Testing the textbook uncertainty estimate for a three-term power-law potential in three dimensions

(a) A particle in three dimensions has H = −∇² + V with V = 2r⁴ + r³/4 − 10/r (ħ²/2m = 1). E₀ is its lowest energy with angular momentum ℓ = 2. The kinetic energy here is at least (49/4)/⟨r²⟩. Let C be the minimum over s > 0 of F = 49/(4s²) + V(s). Prove or refute the claim E₀ ≥ C.
(b) As in (a), with V = 2r⁴ + 2r³ − 10/r.
(c) As in (a), with V = 2r⁴ + 4r³ − 10/r.

Bounds, including those on C, are rounded outwards (lower ones down, upper ones up). Gaps and percentages come from the rounded numbers as printed.

(a) Writing ψ = r²Yf(r), with Y a spherical harmonic, makes f a radial function in 7 dimensions, with ∇²f = f″ + 6f′/r and weight r⁶.

Jensen's inequality would settle it if V were convex in r², but −10/r is concave in it. Here F = 2s⁴ + s³/4 − 10/s + 49/(4s²), and
  s²(F − 21/5) = 2s⁶ + s⁵/4 − 21s²/5 − 10s + 49/4 = (s − 13/12)²(2s⁴ + 55s³/12 + 91s²/12 + 19097s/1728 + 510367/51840) + (s − 5/6)² + 3791s/138240 + 9737/7464960 ≥ 0
while F(9/8) = 6561/2048 + 729/2048 − 80/9 + 784/81 < 4.35. So C is at most that, and at least 21/5 = 4.2.

The state f = e^(−a²r²/2) has ⟨rⁿ⁺²⟩/⟨rⁿ⟩ = (n + 7)/(2a²) and ⟨r⟩ = 16/(5√π·a), and kinetic energy 7a²/2. So ⟨H⟩ = 7a²/2 + 63/(2a⁴) + 16/(5√π·a³) − 32a/(3√π), which has a minimum near a = 1.82, and a = 7/4 gives E₀ ≤ 343/32 + 1152/343 + 1024/(1715√π) − 56/(3√π) < 3.89. That is less than C, so the claim is false.

A valid lower bound. For real W(r), integrating ‖f′ + Wf‖² by parts gives H = A†A + U, with A = d/dr + W and U = V + div W − W², where div W = W′ + 6W/r (it is enough to treat f that vanish near r = 0). As A†A ≥ 0, E₀ ≥ inf U, and a number lies under U if the difference can be written with no negative term. With W = a, U = 2r⁴ + r³/4 − a² + (6a − 10)/r, and inf U is largest near a = 3.04. For W = 3,
  div W = 18/r and W² = 9
  U = 2r⁴ + r³/4 − 9 + 8/r
  r(U − 1) = 2r⁵ + r⁴/4 − 10r + 8 = (r − 1)²(2r³ + 4r² + 6r + 8) + r⁴/4 ≥ 0
so E₀ ≥ 1.

So 1.00 ≤ E₀ ≤ 3.89, a gap of 25% of the kinetic energy (11.7). Numerically (uncertified) E₀ ≈ 3.764. On the same scale the lower bound misses it by 24%, and the upper by 1.1%. C ≈ 4.279 lies above the numerical E₀ by 4.4% of that scale.

(b) Jensen's inequality would settle it if V were convex in r², but −10/r is concave in it. Here F = 2s⁴ + 2s³ − 10/s + 49/(4s²), and
  s²(F − 31/5) = 2s⁶ + 2s⁵ − 31s²/5 − 10s + 49/4 = (s − 1)²(2s⁴ + 6s³ + 10s² + 14s + 11) + (4/5)(s − 5/4)² ≥ 0
while F(1) = 2 + 2 − 10 + 49/4 = 25/4 = 6.25. So C is at most that, and at least 31/5 = 6.2.

The state f = e^(−a²r²/2) has ⟨rⁿ⁺²⟩/⟨rⁿ⟩ = (n + 7)/(2a²) and ⟨r⟩ = 16/(5√π·a), and kinetic energy 7a²/2. So ⟨H⟩ = 7a²/2 + 63/(2a⁴) + 128/(5√π·a³) − 32a/(3√π), which has a minimum near a = 1.94, and a = 2 gives E₀ ≤ 14 + 63/32 + 16/(5√π) − 64/(3√π) < 5.74. That is less than C, so the claim is false.

A valid lower bound. With W = br + a/r, U = 2r⁴ + 2r³ − b²r² + 7b − 2ab − 10/r + (5a − a²)/r², and inf U is largest near a = 0.429 and b = 3.21. For W = 63r/20 + 9/(20r),
  div W = 441/20 + 9/(4r²) and W² = 3969r²/400 + 567/200 + 81/(400r²)
  U = 2r⁴ + 2r³ − 3969r²/400 + 3843/200 − 10/r + 819/(400r²)
  r²(U − 21/4) = 2r⁶ + 2r⁵ − 3969r⁴/400 + 2793r²/200 − 10r + 819/400 = (r − 1)²[(r − 1/2)²(2r² + 8r + 2126/375) + (11449/6000)(r − 61/107)²] + (4/25)(r − 1/4)² ≥ 0
so E₀ ≥ 21/4 = 5.25.

So 5.25 ≤ E₀ ≤ 5.74, a gap of 3.7% of the kinetic energy (13.3). Numerically (uncertified) E₀ ≈ 5.652. On the same scale the lower bound misses it by 3.0%, and the upper by 0.66%. C ≈ 6.249 lies above the numerical E₀ by 4.5% of that scale.

(c) Jensen's inequality would settle it if V were convex in r², but −10/r is concave in it. Here F = 2s⁴ + 4s³ − 10/s + 49/(4s²), and
  s²(F − 129/16) = 2s⁶ + 4s⁵ − 129s²/16 − 10s + 49/4 = (s − 19/20)²(2s⁴ + 39s³/5 + 2603s²/200 + 17689s/1000 + 212809/16000) + (1/2)(s − 7/10)² + 5397s/800000 + 7951/6400000 ≥ 0
while F(11/12) = 14641/10368 + 1331/432 − 120/11 + 1764/121 < 8.17. So C is at most that, and at least 129/16 > 8.06.

The state f = e^(−a²r²/2) has ⟨rⁿ⁺²⟩/⟨rⁿ⟩ = (n + 7)/(2a²) and ⟨r⟩ = 16/(5√π·a), and kinetic energy 7a²/2. So ⟨H⟩ = 7a²/2 + 63/(2a⁴) + 256/(5√π·a³) − 32a/(3√π), which has a minimum near a = 2.05, and a = 2 gives E₀ ≤ 14 + 63/32 + 32/(5√π) − 64/(3√π) < 7.55. That is less than C, so the claim is false.

A valid lower bound. With W = br + a/r, U = 2r⁴ + 4r³ − b²r² + 7b − 2ab − 10/r + (5a − a²)/r², and inf U is largest near a = 0.402 and b = 3.63. For W = 18r/5 + 17/(40r),
  div W = 126/5 + 17/(8r²) and W² = 324r²/25 + 153/50 + 289/(1600r²)
  U = 2r⁴ + 4r³ − 324r²/25 + 1107/50 − 10/r + 3111/(1600r²)
  r²(U − 4529/640) = 2r⁶ + 4r⁵ − 324r⁴/25 + 48203r²/3200 − 10r + 3111/1600 = (r − 1)²[(r − 1/2)²(2r² + 10r + 127/50) + 8(r − 147/400)² + 1507/40000] + (1377/3200)(r − 2/3)² ≥ 0
so E₀ ≥ 4529/640 > 7.07.

So 7.07 ≤ E₀ ≤ 7.55, a gap of 3.2% of the kinetic energy (14.9). Numerically (uncertified) E₀ ≈ 7.461. On the same scale the lower bound misses it by 2.6%, and the upper by 0.60%. C ≈ 8.105 lies above the numerical E₀ by 4.3% of that scale.